20 + 2 unequal charges on the sphere S³ with the inverse-cube repulsion 1/r³

22 classical particles lie on the unit sphere in ℝ⁴: 20 of kind A with charge q = 1 and 2 of kind B with charge q = 10. A pair at chord distance r has the energy qq′ times 1/r³. Enclose the lowest total energy E₀.

Bounds are rounded outwards (lower ones down, upper ones up). Unless stated otherwise, gaps come from the printed bounds.

With t = x·y = 1 − r²/2, two unit charges have f(t) = 1/(2 − 2t)^(3/2). The zonal polynomials of S³ are P₁ = t, P₂ = (4t² − 1)/3, P₃ = 2t³ − t, P₄ = (16t⁴ − 12t² + 1)/5, … By the addition theorem, Σ_ij z_i z_j P_k(t_ij) ≥ 0 for any weights z.

First take z = q. Then any h = Σ c_k P_k ≤ f with c₁, c₂, … ≥ 0 gives E₀ ≥ [1600c₀ − 220h(1)]/2, as Σq = 40 and Σq² = 220. That is the Delsarte–Yudin problem for M = 80/11 ≈ 7.273 equal particles. If their low multipoles vanished, a particle's partners would have Σ t^j = M⟨t^j⟩ − 1, with the uniform average ⟨t^j⟩, that is −1, 0.8182, −1, … The best h of degree m touches f at the nodes t of their Gauss or Radau rule, with weights w, and proves 110 Σ w f. The table uses the unrounded t and w.
m | t (w) | f(t) | lower bound
1 | −0.159 (6.27) | 0.2832 | 195.4
2 | −1 (0.81), −1/29 (5.46) | 0.1250, 0.3360 | 213.0

A single h touches f at the same t for all pairs, whatever their charges. Instead give pairs of the kinds a and b their own h_ab = c_ab + Σ G_k[a, b] P_k ≤ f. If the matrices G_k are positive semidefinite, each multipole term T_k = ½ Σ_ij q_i q_j G_k[a_i, a_j] P_k(t_ij) is nonnegative, and E is a constant plus Σ_pairs qq′(f − h_ab) + Σ T_k. A certificate of degree 4, checked in interval arithmetic, is
h_AA = 0.6648 + 1.281 P₁ + 1.298 P₂ + 0.933 P₃ + 0.376 P₄
h_AB = 0.4857 + 0.656 P₁ + 0.375 P₂ + 0.1 P₃ − 0.043 P₄
h_BB = 0.3579 + 0.336 P₁ + 0.109 P₂ + 0.011 P₃ + 0.005 P₄
The G_k pass an exact positivity test, with determinants 8.0×10⁻⁵, 0.00086, 0.00026, 3.1×10⁻⁵. The constant is qq′c_ab for each pair, less ½q² Σ_k G_k[a, a] for each particle:
E₀ ≥ 190 × 0.6648 + 400 × 0.4857 + 100 × 0.3579 − 10 × 3.888 − 100 × 0.461 = 271.402.

Semidefinite programs give the best certificates. The middle columns are the dual optimum's nearest shell with at least 0.05 partners, as t (partners), and are uncertified.
degree | A around A | A around B | B around B | lower bound | seconds
1 | 0.052 (19) | −0.167 (20) | −0.437 (1) | 205.4 | 0.09
2 | 0.294 (14.3) | −0.043 (20) | −0.555 (0.33) | 238.2 | 0.1
4 | 0.532 (8.24) | 0.087 (15.64) | −0.42 (0.41) | 271.64 | 0.2
5 | 0.559 (6.93) | 0.143 (14.32) | −0.848 (1) | 276.12 | 0.2
6 | 0.559 (6.93) | 0.143 (14.32) | −0.848 (1) | 276.12 | 0.3
10 | 0.564 (6.76) | 0.142 (14.34) | −0.863 (1) | 276.37 | 0.4
18 | 0.564 (6.76) | 0.142 (14.34) | −0.863 (1) | 276.37 | 0.6

The best of 800 numerical descents has its nearest pairs in these ranges (up to four in a row).
pairs | t (partners) | energy of all such pairs
A around A | 0.63 to 0.54 (5.2), 0.48 to 0.44 (1.4), 0.2 to 0.05 (2), −0.03 to −0.07 (0.6) | 111.78
A around B | 0.23 to 0.13 (12), −0.03 (2), −0.34 to −0.39 (3), −0.5 (2) | 152.71
B around B | −0.88 (1) | 13.74
So 276.37 ≤ E₀ ≤ 278.23. Relative to the upper bound, the gap is 23% with a single h of degree 2, and with matrices 26% at degree 1, 14% at 2, 2.4% at 4, 0.76% at 5, 0.76% at 6, 0.67% at 10 and 0.67% at 18.

From unrounded values, the last gap comes from f − h on AA pairs (44%), f − h on AB pairs (21%), T₉ (13%), T₄ (10%) and other terms, each no larger (12% in all). In the degree-18 certificate, the top eigenvectors of G₁, G₂, …, times the charges, weight a B 4.94, 2.74, 0.85, −0.97, −1.66 times as much as an A, against the charge ratio 10.